Necessary and sufficient conditions for the finite-range well (1 − 2r)² to bind

In the continuum in three dimensions, H = −∇² − g v(r) (ħ = 1, mass ½), with v(r) = (1 − 2r)² for r < 1 and v = 0 beyond. For angular momenta ℓ = 0, 1, 4, 5, 6, 7 and 10, bound the coupling at which the first bound state appears.

Bounds and their coefficients are rounded outwards (lower bounds down, sufficient couplings up). The table of lower bounds and the errors come from the printed numbers.

With t = ln r and λ = ℓ + ½, a sector binds exactly when some w(t), which stands for √r times the radial function, has ∫(w′² + λ²w²) dt < g∫q w² dt, where q = r²v. Hölder's inequality and the sharp Sobolev inequality on the line then require g^p I(p) ≥ C(2λ)^(2p−1), with I(p) = ∫q^p dt and C = p^p Γ(p)²/((p − 1)^(p−1) Γ(2p)) (Glaser–Martin–Grosse–Thirring). p = 1 is Bargmann's condition.

I(1) = ∫₀¹ [r − 4r² + 4r³] dr = 1/2 − 4/3 + 1 = 1/6 ≈ 0.166667, so g ≥ 12λ
I(2) = ∫₀¹ [r³ − 8r⁴ + 24r⁵ − 32r⁶ + 16r⁷] dr = 1/4 − 8/5 + 4 − 32/7 + 2 = 11/140 ≈ 0.0785714, so g ≥ 8.2388λ^(3/2)
I(3) = ∫₀¹ [r⁵ − 12r⁶ + 60r⁷ − 160r⁸ + 240r⁹ − 192r¹⁰ + 64r¹¹] dr = 1/6 − 12/7 + 15/2 − 160/9 + 24 − 192/11 + 16/3 = 37/693 ≈ 0.0533911, so g ≥ 5.1280λ^(5/3)
I(4) = ∫₀¹ [r⁷ − 16r⁸ + 112r⁹ − 448r¹⁰ + 1120r¹¹ − 1792r¹² + 1792r¹³ − 1024r¹⁴ + 256r¹⁵] dr = 1/8 − 16/9 + 56/5 − 448/11 + 280/3 − 1792/13 + 128 − 1024/15 + 16 = 2083/51480 ≈ 0.0404623, so g ≥ 3.8258λ^(7/4)
I(6) = ∫₀¹ [r¹¹ − 24r¹² + 264r¹³ − 1760r¹⁴ + 7920r¹⁵ − 25344r¹⁶ + 59136r¹⁷ − 101376r¹⁸ + 126720r¹⁹ − 112640r²⁰ + 67584r²¹ − 24576r²² + 4096r²³] dr = 221059/8112468 ≈ 0.0272493, so g ≥ 2.7198λ^(11/6)
p → ∞ is Hardy's bound. q peaks at r = 1, and q ≤ 1 gives g ≥ λ².

The resulting lower bounds on g are:
ℓ | p = 1 | 2 | 3 | 4 | 6 | ∞
0 | 6.00 | 2.91 | 1.61 | 1.13 | 0.763 | 0.250
1 | 18.0 | 15.1 | 10.0 | 7.77 | 5.71 | 2.25
4 | 54.0 | 78.6 | 62.8 | 53.1 | 42.8 | 20.2
5 | 66.0 | 106 | 87.8 | 75.5 | 61.9 | 30.2
6 | 78.0 | 136 | 116 | 101 | 84.1 | 42.2
7 | 90.0 | 169 | 147 | 130 | 109 | 56.2
10 | 126 | 280 | 258 | 234 | 202 | 110

Martin's s-wave condition is g² ∫v dr ∫r²v dr ≥ 1. Here ∫v dr = 1 − 2 + 4/3 = 1/3 ≈ 0.333333 and ∫r²v dr = 1/3 − 1 + 4/5 = 2/15 ≈ 0.133333, so g ≥ 4.74.

Any trial w gives a sufficient coupling, the left side's integral over the right's. Calogero's has a kink at r = R, and the Sobolev optimizers are smooth.
ℓ = 0: √min(r/R, R/r) with R = 0.91 gives 1/0.13910, or 7.19. √sech(ln(r/0.84)) gives (3π/8)/0.153842, or 7.66.
ℓ = 1: min(r/R, R/r)^(3/2) with R = 0.92 gives 3/0.11670, or 25.8. √sech(3 ln(r/0.89)) gives (9π/8)/0.139901, or 25.3.
ℓ = 4: min(r/R, R/r)^(9/2) with R = 0.94 gives 9/0.082546, or 109.1. √sech(9 ln(r/0.91)) gives (27π/8)/0.112938, or 93.89.
ℓ = 5: min(r/R, R/r)^(11/2) with R = 0.94 gives 11/0.075468, or 146. √sech(11 ln(r/0.92)) gives (33π/8)/0.105262, or 123.2.
ℓ = 6: min(r/R, R/r)^(13/2) with R = 0.94 gives 13/0.069507, or 188. √sech(13 ln(r/0.92)) gives (39π/8)/0.0983462, or 155.8.
ℓ = 7: min(r/R, R/r)^(15/2) with R = 0.95 gives 15/0.064174, or 234. sech(15 ln(r/0.92)/2) gives 20/0.104718, or 191.0.
ℓ = 10: min(r/R, R/r)^(21/2) with R = 0.95 gives 21/0.052909, or 397. sech(21 ln(r/0.93)/2) gives 28/0.0902217, or 310.4.

A validated node count gives the true thresholds, and relative errors are measured from the middle of its interval. The table has them for the better upper bound and for the best finite p above. Its last columns share out the latter's loss, unless that is negligible, between the two inequalities, in the true state (uncertified).
ℓ | between | upper bound's error | p | its error | Hölder's share | Sobolev's
0 | 6.986 and 6.987 | 2.9% | 1 | 14% | 82% | 18%
1 | 24.05 and 24.06 | 5.2% | 1 | 25% | 79% | 21%
4 | 93.012 and 93.013 | 0.94% | 2 | 15% | 84% | 16%
5 | 121.74 and 121.75 | 1.2% | 2 | 13% | 85% | 15%
6 | 153.24 and 153.25 | 1.7% | 2 | 11% | 87% | 13%
7 | 187.46 and 187.47 | 1.9% | 2 | 9.8% | 88% | 12%
10 | 306.02 and 306.03 | 1.4% | 2 | 8.5% | 88% | 12%